Effective mass along ∇x from the ground state's density, in a face-centred cubic lattice with space group Fd3̄c

In the infinite continuum, H = −∇² + (∇²√ρ)/√ρ has ground state √ρ, where

ρ = 1 − 0.6 C₁ + 0.04 C₂
C₁ = cos 2x cos 2y cos 2z
C₂ = cos(5x + 3y + z) + cos(5x + 3y − z) − cos(5x − 3y + z) + cos(5x − 3y − z) − cos(5x + y + 3z) + cos(5x + y − 3z) − cos(5x − y + 3z) − cos(5x − y − 3z) + cyclic

For small k along ∇x the lowest band is φ|k|². Bound φ = m/m*, which is also a mean-field condensate's superfluid fraction at this density. “+ cyclic” adds the two images, under x → y → z → x, of all the terms before it in its sum.

Bounds are rounded outwards (lower ones down, upper ones up). Percentages come from the printed numbers.

For periodic u, the state √ρ exp(iκ(x + u)) has energy κ²J, where J = ⟨ρ|∇(x + u)|²⟩ is a mean over the cell. The best u is exact to order κ², so φ = min J. Subdividing the cell proves 0.39 ≤ ρ ≤ 1.63, so φ ≥ 0.39. By Cauchy–Schwarz, any conserved current also gives a lower bound. A uniform one gives φ ≥ 1/⟨1/ρ⟩ ≥ 0.92, and straight streamlines (Leggett) the mean of each line's harmonic mean, φ ≥ 0.92. At fixed x, ρ averages to 1, so no u(x) improves on φ ≤ 1.

Any u has a residual r = ∇·ρ∇(x + u), and correcting it would lower J by exactly ⟨r (−∇·ρ∇)⁻¹ r⟩. Replacing ρ there by its extremes puts the minimum between J − R/0.39 and J − R/1.63, where R = ⟨r (−∇²)⁻¹ r⟩. These 20 waves are needed, with −∇²f = tf:

wave | t | mean square
f₁ = sin 2x cos 2y cos 2z | 12 | 1/8
f₂ = sin(5x + 3y) cos z − cos(5x − 3y) sin z − cos(5x + y) sin 3z − sin(5x − y) cos 3z | 35 | 1
f₃ = sin(3x + 5y) cos z + cos(3x − 5y) sin z − sin(3x + y) cos 5z − cos(3x − y) sin 5z | 35 | 1
f₄ = cos(x + 5y) sin 3z + sin(x − 5y) cos 3z − sin(x + 3y) cos 5z + cos(x − 3y) sin 5z | 35 | 1
f₅ = sin(x + 3y) cos z − cos(x − 3y) sin z − cos(x + y) sin 3z − sin(x − y) cos 3z | 11 | 1
f₆ = sin 4x | 16 | 1/2
f₇ = cos(3x + 3y) sin z + sin(3x − 3y) cos z − sin(3x + y) cos 3z + cos(3x − y) sin 3z | 19 | 1
f₈ = sin 4x cos 4y + sin 4x cos 4z | 32 | 1/2
f₉ = sin(3x + 5y) cos 3z − cos(3x − 5y) sin 3z − cos(3x + 3y) sin 5z − sin(3x − 3y) cos 5z | 43 | 1
f₁₀ = sin 4x cos 4y cos 4z | 48 | 1/8
f₁₁ = sin(x + 7y) cos z − cos(x − 7y) sin z − cos(x + y) sin 7z − sin(x − y) cos 7z | 51 | 1
f₁₂ = cos(7x + 3y) sin z + sin(7x − 3y) cos z − sin(7x + y) cos 3z + cos(7x − y) sin 3z | 59 | 1
f₁₃ = cos(3x + 7y) sin z + sin(3x − 7y) cos z − sin(3x + y) cos 7z + cos(3x − y) sin 7z | 59 | 1
f₁₄ = sin(x + 7y) cos 3z + cos(x − 7y) sin 3z − sin(x + 3y) cos 7z − cos(x − 3y) sin 7z | 59 | 1
f₁₅ = sin(7x + 5y) cos z + cos(7x − 5y) sin z − sin(7x + y) cos 5z − cos(7x − y) sin 5z | 75 | 1
f₁₆ = sin(5x + 7y) cos z − cos(5x − 7y) sin z − cos(5x + y) sin 7z − sin(5x − y) cos 7z | 75 | 1
f₁₇ = sin(x + 7y) cos 5z − cos(x − 7y) sin 5z − cos(x + 5y) sin 7z − sin(x − 5y) cos 7z | 75 | 1
f₁₈ = sin(7x + 5y) cos 3z − cos(7x − 5y) sin 3z − cos(7x + 3y) sin 5z − sin(7x − 3y) cos 5z | 83 | 1
f₁₉ = sin(5x + 7y) cos 3z + cos(5x − 7y) sin 3z − sin(5x + 3y) cos 7z − cos(5x − 3y) sin 7z | 83 | 1
f₂₀ = cos(3x + 7y) sin 5z + sin(3x − 7y) cos 5z − sin(3x + 5y) cos 7z + cos(3x − 5y) sin 7z | 83 | 1

∇x·∇C₁ = −2 f₁ and ∇x·∇C₂ = −10 f₂ + 6 f₃ − 2 f₄. So u = 0 has r = 1.2 f₁ − 0.4 f₂ + 0.24 f₃ − 0.08 f₄ and R = 1.2²×(1/8)/12 + 0.4²×1/35 + 0.24²×1/35 + 0.08²×1/35 ≈ 0.02140, giving 0.945 ≤ φ ≤ 0.987. Next vary u in f₁.

−∇·(C₁∇f₁) = f₆ + 2 f₈ + 3 f₁₀
−∇·(C₂∇f₁) = −(3/2) f₂ − (3/2) f₃ − (3/2) f₄ − 3 f₅ − f₇ − 5 f₉ + 7 f₁₁ − (9/2) f₁₂ + (9/2) f₁₃ + (9/2) f₁₄ + (13/2) f₁₅ − (13/2) f₁₆ + (13/2) f₁₇ + (15/2) f₁₈ − (15/2) f₁₉ + (15/2) f₂₀

With coefficient c₁, J = 1 − 0.3 c₁ + 1.5 c₁². Near its minimum, u = 0.1 f₁ has J ≈ 0.9850 and
r = −0.394 f₂ + 0.246 f₃ − 0.074 f₄ + 0.012 f₅ + 0.06 f₆ + 0.004 f₇ + 0.12 f₈ + 0.02 f₉ + 0.18 f₁₀ − 0.028 f₁₁ + 0.018 f₁₂ − 0.018 f₁₃ − 0.018 f₁₄ − 0.026 f₁₅ + 0.026 f₁₆ − 0.026 f₁₇ − 0.03 f₁₈ + 0.03 f₁₉ − 0.03 f₂₀.
Then R ≈ 0.00686 (its largest parts being 65% from f₂, 25% from f₃ and 3.3% from f₈), so 0.967 ≤ φ ≤ 0.981. The best u has the symmetry of ∇x·∇ρ, and all such waves up to a cutoff give:

symmetrized waves in u | J ≤ | φ ≥ | φ ≤ | width/(1 − φ) | time
13 with t ≤ 35 | 0.97863 | 0.97745 | 0.97835 | 4.1% | 10 ms
31 with t ≤ 59 | 0.97845 | 0.97768 | 0.97827 | 2.7% | 1 ms
69 with t ≤ 104 | 0.978199 | 0.978079 | 0.978171 | 0.42% | 2 ms
158 with t ≤ 179 | 0.9781570 | 0.9781456 | 0.9781543 | 0.040% | 26 ms
348 with t ≤ 304 | 0.97815283 | 0.97815235 | 0.97815272 | 0.0017% | 14 ms

So 1.02233524 ≤ m*/m ≤ 1.02233564. Second order in ρ − 1 gives 1 − 0.02140, which is provably too high, by about 2.0% of 1 − φ.

Changing the modulation gives:

ρ | second order | certified φ
1 − 0.3 C₁ + 0.02 C₂ | 0.9947 | [0.9946, 0.9947]
1 + 0.3 C₁ − 0.02 C₂ | 0.9947 | [0.9945, 0.9946]
1 + 0.04 C₂ | 0.9936 | [0.9934, 0.9935]
1 − 0.6 C₁ | 0.9850 | [0.9845, 0.9846]